Three strictly correlated electrons in a harmonic dot

In the continuous plane, three electrons have the angle-averaged density ρ of oscillator orbitals of unit length, with four internal states. By radial nodes and angular momentum, the occupations are 3 in (0, 0). Pairs at distance d repel with w = 1/d. V is the least mean repulsion of any plan, a joint distribution of the 3 positions with density ρ.

Bounds on V are rounded outwards (lower ones down, upper ones up), and percentages come from the printed numbers.

A first bound uses only ∫r²ρ = 3·1 = 3. As Σ_{i<j} d² = 3Σ|r_i|² − |Σr_i|², the mean d² of the 3 pairs is at most 1·3 = 3, and since w is falling and convex in d², V is at least 3 times w at that d²: V ≥ 1.73.

Upper bounds. The mean number N(r) within r is 1, 2 at r = 0.637, 1.05. Cut ρ into 1200 thin annuli of equal weight, deal them into 400 equally likely configurations, optimize each one's angles and rotate it at random. Placing electrons at N(r) = t, 1 + t, 2 + t for 0 < t < 1 gives V ≤ 2.09228, the zigzag t, 2 − t, 2 + t gives 2.03050, and annealing the deal gives 2.01769 (2 s).

Lower bounds. Suppose w ≥ g = u(r) + u(r′) + Σ_{l≤L} K_l(r, r′) cos lθ at all radii and mutual angles θ, where each kernel K_l is positive semidefinite. Summed over all pairs and self-pairs, its term is a sum of squared multipole moments, which average at least those of ρ (zero for l > 0). So V ≥ 2∫ρu + ½∬ρρK₀ − ½Σ∫ρK_l(r, r). A semidefinite program finds g in 18 radial splines, and interval arithmetic checks it everywhere, lowering it slightly where needed. Gaps to the best plan are relative to its repulsion:
L | unknowns | V ≥ | gap | time | g at r = r′ = 0.83
0 | 171 | 1.81094 | 10% | 5 s | 0.602
1 | 342 | 2.01663 | 0.053% | 6 s | 0.814 + 0.236 cos θ
2 | 513 | no gain | 0.053% | 7 s | 0.813 + 0.236 cos θ
3 | 684 | no gain | 0.053% | 8 s | 0.814 + 0.236 cos θ
Terms of g under 0.0005 in size are left out.

So 2.01663 ≤ V ≤ 2.01769. What follows is uncertified.

The bound's derivative approximates the Kantorovich potential v = δV/δρ; a trap −v would balance the repulsion. The last three columns are averages over the best plan, for an electron at r and for the count within r:
r | N(r) | ρ | v − v(1.6) | r² × outward force | distance to nearest neighbour | count's variance
0.26 | 0.20 | 0.89 | 1.09 | 0.05 | 1.2 | 0.16
0.47 | 0.59 | 0.77 | 0.921 | 0.20 | 1.1 | 0.24
0.6 | 0.91 | 0.67 | 0.798 | 0.35 | 1.1 | 0.32
0.71 | 1.19 | 0.58 | 0.692 | 0.49 | 1.2 | 0.24
0.83 | 1.49 | 0.48 | 0.578 | 0.65 | 1.3 | 0.28
0.96 | 1.81 | 0.38 | 0.459 | 0.82 | 1.2 | 0.59
1.1 | 2.11 | 0.28 | 0.340 | 0.99 | 1.3 | 0.50
1.3 | 2.45 | 0.18 | 0.189 | 1.19 | 1.3 | 0.31
1.6 | 2.77 | 0.074 | 0 | 1.43 | 1.7 | 0.18

How closely the rounded series for g follow w at r = r′ = 0.83:
θ | w | L = 1 | L = 2
15° | 4.615 | 1.042 | 1.041
30° | 2.328 | 1.018 | 1.017
45° | 1.574 | 0.981 | 0.980
60° | 1.205 | 0.932 | 0.931
75° | 0.990 | 0.875 | 0.874
90° | 0.852 | 0.814 | 0.813
105° | 0.759 | 0.753 | 0.752
120° | 0.696 | 0.696 | 0.695
150° | 0.624 | 0.610 | 0.609
180° | 0.602 | 0.578 | 0.577

Each program's dual is a relaxed pair distribution. In any plan 3 + 2⟨Σ_{i<j} cos lθ⟩ is a mean square, but these distributions need to keep it nonnegative only for l ≤ L:
l | L = 1 | L = 2 | plan
1 | 0.2 | 0.2 | 0.1
2 | 0.3 | 0.3 | 0.3
3 | 8 | 8 | 7
4 | 0.4 | 0.5 | 1.7
5 | 1.6 | 1.5 | 0.9
6 | 6 | 6 | 5

Some of the plan's configurations, as radii and angles from the outermost, with their repulsion before rounding:
1.4 at 0°, 1.1 at 135°, 0.19 at 262°: repulsion 1.92
1.1 at 0°, 1.1 at 122°, 0.33 at 243°: repulsion 2.05
1.1 at 0°, 0.98 at 118°, 0.43 at 241°: repulsion 2.12
2.2 at 0°, 0.56 at 103°, 0.52 at 261°: repulsion 1.80
1.8 at 0°, 0.60 at 107°, 0.52 at 258°: repulsion 1.90